BH⁵⁺ at a bond length of 0.8, 4pσ state: a lower bound for an excited state, by cutting at its nodes

An electron moves around two fixed nuclei on the z axis: A, of charge 5, at z = −0.4, and B, of charge 1, at z = 0.4. The boron nucleus is A, not B. The electron's distances are a from A and b from B. In atomic units, without the constant Coulomb energy between A and B,
  H = −∇²/2 + V, with V = −5/a − 1/b.
Use the prolate spheroidal coordinates λ = 5(a + b)/4 and μ = 5(a − b)/4, and let p = λ² − μ², so that λ ≥ 1, −1 ≤ μ ≤ 1 and V = 10μ/p − 15λ/p. The eigenfunctions with angular momentum 0 about the axis can be taken to be a function of λ times a function of μ. E is the energy of the one with two nodes in λ and one node in μ, named here by its united-atom limit. Numerically, E ≈ −1.14728 (computed). The task is to prove E ≥ −1.15 without a basis set.

On functions of λ and μ, 0.32p(H + 1.15) acts as the sum of
  L = −(λ² − 1)∂²/∂λ² − 2λ∂/∂λ + 0.368λ² − 4.8λ and
  M = −(1 − μ²)∂²/∂μ² + 2μ∂/∂μ + 3.2μ − 0.368μ².
Let F be L's eigenvalue with two nodes, and G be M's with one node. If −1.15 is replaced by a higher energy, F + G falls, because p > 0, and it vanishes at E. So the claim is that F + G ≥ 0. Numerically F ≈ −2.3393 and G ≈ 2.3582, so the two lower bounds can afford to lose 0.0189 between them.

To bound an eigenvalue with n nodes, cut the range at any n points. Vanishing there is n conditions, so by the min–max principle the eigenvalue is at least the lowest of the pieces' own lowest eigenvalues, for functions that vanish at the cuts. Nothing is lost if the cuts are at the true nodes. By Barta's inequality, a piece's lowest eigenvalue is at least the infimum of w = Lφ/φ, or Mφ/φ, for any smooth φ that is positive inside it. Take φ to be exp(−S) times a factor that vanishes at the cuts, with separate coefficients in S on each piece. Each round works on one variable, and first tries moving its cuts, if any are free to move. If there are none, or that wins back too little of the loss, it adds a term instead. The terms to try are drawn at random from a short list, with some constants sized from the computed mean of λ on its outermost piece. They are judged by the total over the pieces, since moving the cuts can share out a gain. Optimized values are only computed. The losses come from the printed numbers, as does the final percentage, which is rounded up.

A hydrogen-like 4p orbital with this energy has its radial nodes at r ≈ 0.9112 and 2.386. At that distance from the axis in the midplane, λ = √(1 + 6.25r²), so first cut at λ = 2.5 and 6.
On 1 ≤ λ ≤ 2.5, with φ = (2.5 − λ) exp(−αλ),
  w = −α²(λ² − 1) + (2α − 4.8)λ + 0.368λ² − 2α(λ² − 1)/(2.5 − λ) + 2λ/(2.5 − λ).
The best choice is α ≈ 0.188, for which inf w ≈ −3.32.
On 2.5 ≤ λ ≤ 6, with φ = (6 − λ)(λ − 2.5) exp(−αλ),
  w = −α²(λ² − 1) + (2α − 4.8)λ + 0.368λ² − (2 + 17λ − 6λ²)/((6 − λ)(λ − 2.5)) + 2α(8.5 − 2λ)(λ² − 1)/((6 − λ)(λ − 2.5)).
The best choice is α ≈ 0.378, for which inf w ≈ −1.88.
On λ ≥ 6, with φ = (λ − 6) exp(−αλ),
  w = −α²(λ² − 1) + (2α − 4.8)λ + 0.368λ² + 2α(λ² − 1)/(λ − 6) − 2λ/(λ − 6).
The best choice is α ≈ 0.377, for which inf w ≈ −4.13.

First cut μ at the node of the united atom's spherical harmonic, μ = 0.
On −1 ≤ μ ≤ 0, with φ = −μ exp(−αμ),
  w = 2α(1 − μ²)/μ + 2 − α²(1 − μ²) + (3.2 − 2α)μ − 0.368μ².
The best choice is α ≈ 0.000, for which inf w ≈ −1.6.
On 0 ≤ μ ≤ 1, with φ = μ exp(−αμ),
  w = 2α(1 − μ²)/μ + 2 − α²(1 − μ²) + (3.2 − 2α)μ − 0.368μ².
The best choice is α ≈ 0.334, for which inf w ≈ 4.0.

Round 1. The bounds lose 1.8 on F and 4.0 on G, so work on G. The lowest piece is −1 ≤ μ ≤ 0. A piece's level rises as it shrinks, so adjust the cut numerically, towards equal bounds. Rounded, the new cut is at μ = −0.543, and inf w on the pieces is 2.311 and 2.305.

Round 2. The bounds lose 1.8 on F and 0.053 on G, so work on F. The lowest piece is λ ≥ 6. A piece's level rises as it shrinks, so adjust the cuts numerically, towards equal bounds. Rounded, the new cuts are at λ = 2.45 and 6.24, and inf w on the pieces is −3.19, −3.19 and −3.20.

Round 3. The bounds lose 0.86 on F and 0.053 on G, so work on F. An attempt to move the cuts gains little. The piece whose bound is furthest below its own computed level is λ ≥ 6.24, where the best S is about 0.375λ, for which w is 90.85, 3.54, −3.11, 5.33 and 62.48 at λ = 6.4, 7.5, 9.5, 14.7 and 24.9. Try another term in S:
  term | inf w on each piece
  ln(λ) | −2.90, −2.44, −0.91
  λ² | −2.93, −2.72, −3.20
  1/λ | −2.94, −2.63, −0.61
  1/(1 + λ) | −2.88, −2.49, −0.42
  ln(10 + λ) | −2.91, −2.65, −2.08
On the unbounded piece, λ² or λ³ would send w to −∞, so neither is ever used there, and the last entry in such a row is just the old bound.
Keep 1/(1 + λ), which has the highest total, so that S = αλ + β/(1 + λ).

Round 4. The bounds lose 0.54 on F and 0.053 on G, so work on F. The lowest piece is 1 ≤ λ ≤ 2.45. A piece's level rises as it shrinks, so adjust the cuts numerically, towards equal bounds. Rounded, the new cuts are at λ = 2.254 and 5.817, and inf w on the pieces is −2.405, −2.404 and −2.404.

Round 5. The bounds lose 0.066 on F and 0.053 on G, so work on F. An attempt to move the cuts gains little. The piece whose bound is furthest below its own computed level is λ ≥ 5.817, where the best S is about 0.51422λ + 15.65/(1 + λ), for which w is −2.396, −2.298, −2.366, −1.449 and 13.291 at λ = 6, 7, 9.1, 14.3 and 24.5. Try another term in S:
  term | inf w on each piece
  ln(λ) | −2.387, −2.300, −2.290
  λ² | −2.379, −2.311, −2.404
  ln(1 + λ) | −2.381, −2.291, −2.291
  1/(10 + λ) | −2.380, −2.295, −2.292
  λ³ | −2.381, −2.324, −2.404
Keep ln(1 + λ), which has the highest total, so that S = αλ + β/(1 + λ) + γ ln(1 + λ).

Round 6. The bounds lose 0.042 on F and 0.053 on G, so work on G. An attempt to move the cut gains little. The piece whose bound is furthest below its own computed level is −0.543 ≤ μ ≤ 1, where the best S is about 0.82μ, for which w is 3.973, 2.388, 2.309, 2.341 and 2.442 at μ = −0.5, −0.1, 0.2, 0.6 and 0.9. Try another term in S:
  term | inf w on each piece
  μ³ | 2.318, 2.341
  μ⁴ | 2.317, 2.322
  ln(2 + μ) | 2.317, 2.337
Keep μ³, which has the highest total, so that S = αμ + βμ³.

Round 7. The bounds lose 0.042 on F and 0.040 on G, so work on F. The lowest piece is 1 ≤ λ ≤ 2.254. A piece's level rises as it shrinks, so adjust the cuts numerically, towards equal bounds. Rounded, the new cuts are at λ = 2.2409 and 5.8042, and inf w on the pieces is −2.3456, −2.3457 and −2.3458.

Round 8. The bounds lose 0.0065 on F and 0.040 on G, so work on G. The lowest piece is −1 ≤ μ ≤ −0.543. A piece's level rises as it shrinks, so adjust the cut numerically, towards equal bounds. Rounded, the new cut is at μ = −0.5444, and inf w on the pieces is 2.3357 and 2.3364.

Round 9. The bounds lose 0.0065 on F and 0.023 on G, so work on G. An attempt to move the cut gains little. The piece whose bound is furthest below its own computed level is −0.5444 ≤ μ ≤ 1, where the best S is about 0.8293μ + 0.022μ³, for which w is 4.620, 2.395, 2.337, 2.352 and 2.346 at μ = −0.5, −0.1, 0.2, 0.6 and 0.9. Try another term in S:
  term | inf w on each piece
  1/(2 + μ) | 2.3365, 2.3590
  1/(2 − μ) | 2.3366, 2.3410
  μ² | 2.3367, 2.3622
  μ⁴ | 2.3366, 2.3447
Keep μ², which has the highest total, so that S = αμ + βμ³ + γμ².

Round 10. The bounds lose 0.0065 on F and 0.022 on G, so work on G. The lowest piece is −1 ≤ μ ≤ −0.5444. A piece's level rises as it shrinks, so adjust the cut numerically, towards equal bounds. Rounded, the new cut is at μ = −0.54597, and inf w on the pieces is 2.3573 and 2.3573.

The bounds are now about −2.3458 and 2.3573, whose sum is safely positive. So it is enough to prove F ≥ −2.35 and G ≥ 2.35. On each piece, try subsets of the terms, and keep the fewest that leave room for rounding. Round their coefficients one at a time, optimizing the rest again. With these rounded coefficients, each piece's inequality is one for a polynomial on an interval, and is proved by Bernstein subdivision:
  1 ≤ λ ≤ 2.2409: φ = (2.2409 − λ) exp(−S) with S = 1.115λ − 0.5/(1 + λ) − 2 ln(1 + λ) gives w ≥ −2.35
  2.2409 ≤ λ ≤ 5.8042: φ = (5.8042 − λ)(λ − 2.2409) exp(−S) with S = 0.6049λ + 0.4/(1 + λ) − 0.94 ln(1 + λ) gives w ≥ −2.35
  λ ≥ 5.8042: φ = (λ − 5.8042) exp(−S) with S = 0.5798λ + 10/(1 + λ) − 1.2 ln(1 + λ) gives w ≥ −2.35
  −1 ≤ μ ≤ −0.54597: φ = (−0.54597 − μ) exp(−S) with S = 0.799μ + 0.02μ² gives w ≥ 2.35
  −0.54597 ≤ μ ≤ 1: φ = (0.54597 + μ) exp(−S) with S = 0.805μ + 0.007μ³ + 0.028μ² gives w ≥ 2.35
Hence F + G ≥ 0, and E ≥ −1.15, which is within 0.24% of the computed E.